Rydberg blockade on a 22-site fragment of the body-centred cubic lattice, at detuning Δ = 1.5

Among 22 atoms, the blockaded pairs are 1–3, 1–4, 2–3, 2–4, 3–5, 3–6, 3–8, 3–9, 4–6, 4–7, 4–9, 4–10, 5–12, 5–13, 5–14, 6–14, 6–15, 7–15, 8–13, 8–14, 8–16, 8–17, 9–14, 9–15, 9–17, 9–18, 10–15, 10–18, 11–18, 13–19, 14–19, 14–20, 15–20, 16–19, 17–19, 17–20, 18–20, 19–21, 19–22, 20–21, 20–22. No such pair may be doubly excited. In units of half the Rabi frequency, H = −Σ σˣᵢ − Δk on the allowed configurations, where k counts excited atoms and Δ = 1.5. Bound the lowest energy E₀.

Bounds, including those on Hψ/ψ, ⟨k⟩ and the cliques' levels, are rounded outwards (lower ones down, upper ones up). Widths come from the printed bounds.

Keeping the blockade only inside the cliques {1}, {2,3}, {4,7}, {5,12}, {6,14}, {8,13}, {9,17}, {10,15}, {11,18}, {16,19}, {20,22}, {21} enlarges the space, which can only lower the energy. Each clique is then a superatom whose drive grows as √size, with lowest level −(1.5 + √(2.25 + 4×2))/2 > −2.351 and −(1.5 + √(2.25 + 4×1))/2 = −2, so E₀ ≥ −10×2.351 − 2×2 = −27.51.

Off-diagonal elements are ≤ 0, so E₀ ≥ min Hψ/ψ for any ψ > 0 (Barta). The N(k) configurations with k excitations leave at most F(k) atoms free to be excited. Take ψ = 1.27ᵏ. Then Hψ/ψ (last column) is lowest for an excited set that leaves the most free:
k | N | such a set | its free atoms | F | −k/1.27 − 1.5k − 1.27F ≥
0 | 1 | {} | {1…22} | 22 | −27.94
1 | 22 | {11} | {1…10,12…17,19,20,21,22} | 20 | −27.69
2 | 190 | {1,2} | {5…22} | 18 | −27.44
3 | 866 | {1,2,7} | {5,6,8…14,16…22} | 16 | −27.19
4 | 2380 | {1,2,6,7} | {5,8…13,16…22} | 14 | −26.93
5 | 4282 | {1,2,7,10,11} | {5,6,8,9,12,13,14,16,17,19,20,21,22} | 13 | −27.95
6 | 5307 | {1,2,6,7,10,11} | {5,8,9,12,13,16,17,19,20,21,22} | 11 | −27.7
7 | 4632 | {1,2,6,7,9,10,11} | {5,8,12,13,16,19,20,21,22} | 9 | −27.45
8 | 2836 | {1,2,6,7,9,10,11,12} | {8,13,16,19,20,21,22} | 7 | −27.19
9 | 1184 | {1,2,6,7,9,10,11,21,22} | {5,8,12,13,16} | 5 | −26.94
10 | 317 | {1,2,7,10,11,12,13,16,21,22} | {6,9,14,17} | 4 | −27.96
11 | 48 | {1,2,6,7,10,11,12,13,16,21,22} | {9,17} | 2 | −27.71
12 | 3 | {1,2,6,7,9…13,16,21,22} | {} | 0 | −27.45
So this ψ gives E₀ ≥ −27.96. From above, ψ = 2ᵏ weights the rows by N×4ᵏ, mostly k = 6 (1.8%), k = 7 (6.4%), k = 8 (15.7%), k = 9 (26.2%), k = 10 (28.1%), k = 11 (17.0%) and k = 12 (4.3%). The unrounded weights give ⟨k⟩ ≥ 9.390, so E₀ ≤ −(1.5 + 2/2)⟨k⟩ ≤ −23.47.

Now let ψ be any function of k. Barta gives E₀ ≥ −27.44 if every ratio r(k) = ψ(k+1)/ψ(k) has F(k)r(k) ≤ 27.44 − 1.5k − k/r(k−1). Rounding each down:
  r(0) = 27.44/22 → 1.247
  r(1) = (27.44 − 1.5 − 1/1.247)/20 → 1.256
  r(2) = (27.44 − 3 − 2/1.256)/18 → 1.269
  r(3) = (27.44 − 4.5 − 3/1.269)/16 → 1.285
  r(4) = (27.44 − 6 − 4/1.285)/14 → 1.309
  r(5) = (27.44 − 7.5 − 5/1.309)/13 → 1.24
  r(6) = (27.44 − 9 − 6/1.24)/11 → 1.236
  r(7) = (27.44 − 10.5 − 7/1.236)/9 → 1.252
  r(8) = (27.44 − 12 − 8/1.252)/7 → 1.292
  r(9) = (27.44 − 13.5 − 9/1.292)/5 → 1.394
  r(10) = (27.44 − 15 − 10/1.394)/4 → 1.316
  r(11) = (27.44 − 16.5 − 11/1.316)/2 → 1.29
and finally 27.44 − 18 − 12/1.29 ≈ 0.14 ≥ 0. This is a tridiagonal eigenproblem with squared off-diagonals (k+1)F(k) = 22, 40, 54, 64, 70, 78, 77, 72, 63, 50, 44, 24. Rayleigh's upper bound replaces F(k) by its mean (k+1)N(k+1)/N(k), giving 22, 2²×190/22 ≈ 34.5, 3²×866/190 ≈ 41.0, 4²×2380/866 ≈ 44.0, 5²×4282/2380 ≈ 45.0, 6²×5307/4282 ≈ 44.6, 7²×4632/5307 ≈ 42.8, 8²×2836/4632 ≈ 39.2, 9²×1184/2836 ≈ 33.8, 10²×317/1184 ≈ 26.8, 11²×48/317 ≈ 18.3, 12²×3/48 ≈ 9.00.

Or each excited atom brings its own factor:
atoms | neighbours | factor | true occupation ≈
11, 12 | 11: {18} | 1.5 | 0.79
1, 2, 21, 22 | 1: {3,4} | 1.5 | 0.79
7, 16 | 7: {4,15} | 1.5 | 0.79
10, 13 | 10: {4,15,18} | 1.5 | 0.78
5, 18 | 5: {3,12,13,14} | 0.83 | 0.01
6, 17 | 6: {3,4,14,15} | 1.18 | 0.54
8, 15 | 8: {3,13,14,16,17} | 0.83 | 0.003
3, 20 | 3: {1,2,5,6,8,9} | 0.83 | 0.002
4, 19 | 4: {1,2,6,7,9,10} | 0.83 | 0.0001
9, 14 | 9: {3,4,14,15,17,18} | 1.18 | 0.20
Of the 22,068 configurations, none is worse than the first of these three:
  {1,2,7,10,11,12,13,16,21,22} excited, {6,9,14,17} free: −15 − 10/1.5 − 4×1.18 ≥ −26.387
  {1,2,6,7,10,11,12,13,16,21,22} excited, {9,17} free: −16.5 − 10/1.5 − 1/1.18 − 2×1.18 ≥ −26.375
  {1,2,7,10,11} excited, {5,6,8,9,12,13,14,16,17,19,20,21,22} free: −7.5 − 5/1.5 − 4×0.83 − 4×1.18 − 5×1.5 ≥ −26.374
So E₀ ≥ −26.387, against −27.96 with one factor.

Barta's and Rayleigh's bounds, each optimized separately, with parameters counted after symmetry and widths relative to the 6.5777 that driving provably gains below −18:
  ψ(k), from the two tridiagonal eigenvalues (12 parameters): [−27.4306, −23.4891], 60%
  a factor per excited atom (10 parameters): [−26.3566, −24.5555], 27%
  × a function of k (21 parameters, 0.2 s): [−26.0634, −24.5558], 23%
  × a factor per free atom (30 parameters, 0.8 s): [−24.7411, −24.5756], 2.5%
  × second-neighbour pair factors (60 parameters, 11 s): [−24.6607, −24.5759], 1.3%
  eigenvector (all 22,068 configurations): [−24.5778, −24.5777]

Eigenvectors also give E₀ ≥ −22.2847 at Δ = 1.25 and −26.9769 at 1.75. By concavity in Δ, the ground state's ⟨k⟩ lies between 4(24.5777 − 22.2847) = 9.172 and 4(26.9769 − 24.5777) = 9.5968.